The one-electron bond of charges 0.6 and 0.42, over all distances

In atomic units and in the continuum, h = −∇²/2 − 0.6/r₁ − 0.42/r₂ has the ground-state energy ε when its centres are fixed R apart. Bound E, the least value of ε + 0.252/R.

Final and intermediate bounds are rounded outwards (lower ones down, upper ones up), with their coefficients and those of P rounded in the safe direction. The gap comes from the printed bounds.

1. Local energies at a few distances. Put ξ = (r₁ + r₂)/R, η = (r₂ − r₁)/R, x = (1 − η)/2 and ψ = (ξ + c)^σ·e^(βη − pξ)P(x), with σ = 1.02R/(2p) − 1. Then hψ/ψ + 2p²/R² = (GP/P − f)/(2r₁r₂), where y = 1/(ξ + c),
f = σ[2pc + σ + 1 − 2(p(c² − 1) + cσ)y + (σ − 1)(c² − 1)y²] and GP = x(1 − x)(4(p² − β²)P + 4βP′ − P″) + (1 − 2x)((2β − 0.18R)P − P′).
By Barta's inequality, P > 0 and GP ≥ P·max f prove that h is at least −2p²/R². P comes from the power series, and a polynomial is nonnegative on [0, 1] if its coefficients' running sums are.
R = 1.2, p = 0.564: σ = 1.224/1.128 − 1 ≈ 0.085106, and c = 0.95 gives f ≤ 0.1836 − 0.0044y + 0.0076y² ≤ 0.1836 for 0 < y ≤ 1/1.95. With β = 0.2, P = 1 + 0.18x² + 0.03x³ has GP − 0.1836P = 0.0004 + 0.024384x − 0.014312x² + 0.27800112x³ − 0.2498976x⁴ − 0.03337152x⁵ ≥ 0. So R²ε ≥ −0.636192.
R = 1.6, p = 0.723: σ = 1.632/1.446 − 1 ≈ 0.12863, and c = 0.93 gives f ≤ 0.3182 − 0.0056y + 0.0152y² ≤ 0.3194 for 0 < y ≤ 1/1.93. With β = 0.2, P = 1 − 0.208x + 0.292x² + 0.004x³ + 0.03x⁴ has GP − 0.3194P = 0.0006 − 0.0003448x + 0.003084672x² + 0.0096204x³ + 0.123178192x⁴ − 0.052516184x⁵ − 0.05792748x⁶ ≥ 0. So R²ε ≥ −1.045458.
R = 2.2, p = 0.948: σ = 2.244/1.896 − 1 ≈ 0.18354, and c = 0.92 gives f ≤ 0.5374 − 0.0085y + 0.0231y² ≤ 0.5393 for 0 < y ≤ 1/1.92. With β = 0.3, P = 1 − 0.336x + 0.466x² − 0.003x³ + 0.077x⁴ has GP − 0.5393P = 0.0007 + 0.0002768x + 0.003724024x² + 0.008000332x³ + 0.378677196x⁴ − 0.14223072x⁵ − 0.249080832x⁶ ≥ 0. So R²ε ≥ −1.797408.
R = 3, p = 1.23: σ = 3.06/2.46 − 1 ≈ 0.24390, and c = 0.9 gives f ≤ 0.844 + 0.007y + 0.036y² ≤ 0.858 for 0 < y ≤ 1/1.9. With β = 0.4, P = 1 − 0.6x + 0.77x² − 0.09x³ + 0.19x⁴ has GP − 0.858P = 0.002 + 0.0104x + 0.04698x² + 0.051312x³ + 0.727204x⁴ + 0.200448x⁵ − 1.028204x⁶ ≥ 0. So R²ε ≥ −3.0258.
R = 4.1, p = 1.58: σ = 4.182/3.16 − 1 ≈ 0.32342, and c = 0.9 gives f ≤ 1.348 + 0.006y + 0.042y² ≤ 1.363 for 0 < y ≤ 1/1.9. With β = 0.6, P = 1 − 0.91x + 1.11x² − 0.26x³ + 0.38x⁴ + 0.05x⁵ + 0.1x⁶ has GP − 1.363P = 0.009 − 0.00249x + 0.030634x² + 0.070732x³ + 0.060388x⁴ − 0.074986x⁵ + 2.083652x⁶ − 1.10512x⁷ − 0.85456x⁸ ≥ 0. So R²ε ≥ −4.9928.
R = 5.8, p = 2.1: σ = 5.916/4.2 − 1 ≈ 0.40857, and c = 0.9 gives f ≤ 2.120 + 0.026y + 0.046y² ≤ 2.147 for 0 < y ≤ 1/1.9. With β = 1.2, P = 1 − 0.8x + 1.09x² + 0.08x³ + 0.69x⁴ + 0.52x⁵ + 0.55x⁶ + 0.46x⁷ has GP − 2.147P = 0.009 + 0.0008x + 0.04741x² + 0.04184x³ + 0.13445x⁴ − 0.0038x⁵ + 0.05511x⁶ + 23.87694x⁷ − 17.77272x⁸ − 5.4648x⁹ ≥ 0. So R²ε ≥ −8.82.

2. Between them. R²ε is concave, since in units of R the operator R²h is linear in R. So it lies above its chords, and for U = ε + 0.252/R:
R ≤ 1.0: the united atom gives R²ε ≥ −0.5202R², and U ≥ −0.2682.
1.0 to 1.2: R²ε ≥ 0.0598 − 0.5800R, so U ≥ 0.0598/R² − 0.328/R ≥ −0.2682, with the minimum at R = 1.0.
1.2 to 1.6: R²ε ≥ 0.5916 − 1.0232R, so U ≥ 0.5916/R² − 0.7712/R ≥ −0.2514, with the minimum at R ≈ 1.53.
1.6 to 2.2: R²ε ≥ 0.9598 − 1.2533R, so U ≥ 0.9598/R² − 1.0013/R ≥ −0.2612, with the minimum at R ≈ 1.92.
2.2 to 3: R²ε ≥ 1.5806 − 1.5355R, so U ≥ 1.5806/R² − 1.2835/R ≥ −0.2606, with the minimum at R ≈ 2.46.
3 to 4.1: R²ε ≥ 2.3388 − 1.7882R, so U ≥ 2.3388/R² − 1.5362/R ≥ −0.2523, with the minimum at R ≈ 3.04.
4.1 to 5.8: R²ε ≥ 4.2375 − 2.2513R, so U ≥ 4.2375/R² − 1.9993/R ≥ −0.2359, with the minimum at R ≈ 4.24.
R ≥ 5.8: ε rises with R (Lieb and Simon), so U ≥ −8.82/5.8² ≥ −0.2622.
The least of these gives E ≥ −0.2682.

3. A trial state at R = 2.1. Take e^(−0.85ξ)Y with Y = 1 + 0.2η + 0.16η². The volume element is (ξ² − η²)dξ dη. So for charges Z₁ and Z₂ and a decay rate w in ξ, ⟨h⟩ = 2⟨w²(ξ² − 1) + (1 − η²)Y′²/Y² − R(Z₁ + Z₂)ξ − R(Z₁ − Z₂)η⟩/(R²⟨ξ² − η²⟩), with separate averages over ξ and η. The weight e^(−1.7ξ) on ξ > 1 gives ⟨ξ⟩ = 27/17 and ⟨ξ²⟩ = 829/289. Also
Y² = 1 + 0.4η + 0.36η² + 0.064η³ + 0.0256η⁴ and (1 − η²)Y′² = 0.04 + 0.128η + 0.0624η² − 0.128η³ − 0.1024η⁴.
The weight Y² has mean 1.12512 on |η| < 1, and gives ⟨η⟩ = 685/5274, ⟨η²⟩ = 6710/18459 and ⟨(1 − η²)Y′²/Y²⟩ = 21/586. So
⟨h⟩ ≈ 2(0.85²·1.86851 + 0.0358362 − 2.142·1.58824 − 0.378·0.129882)/(2.1²(2.86851 − 0.363508)), and ⟨h⟩ ≤ −0.3739. Hence E ≤ −0.3739 + 0.252/2.1 = −0.2539.

Result: −0.2682 ≤ E ≤ −0.2539. The gap is 19.4% of the trial state's bond energy, 0.0739. Numerical separation gives −0.2541 (uncertified), 0.0141 above the lower bound and 0.0002 below the upper. Against the separated limit −0.18, the bond is worth between 0.0739 and 0.0882. The weakest stretches start at R = 0 and 1.0.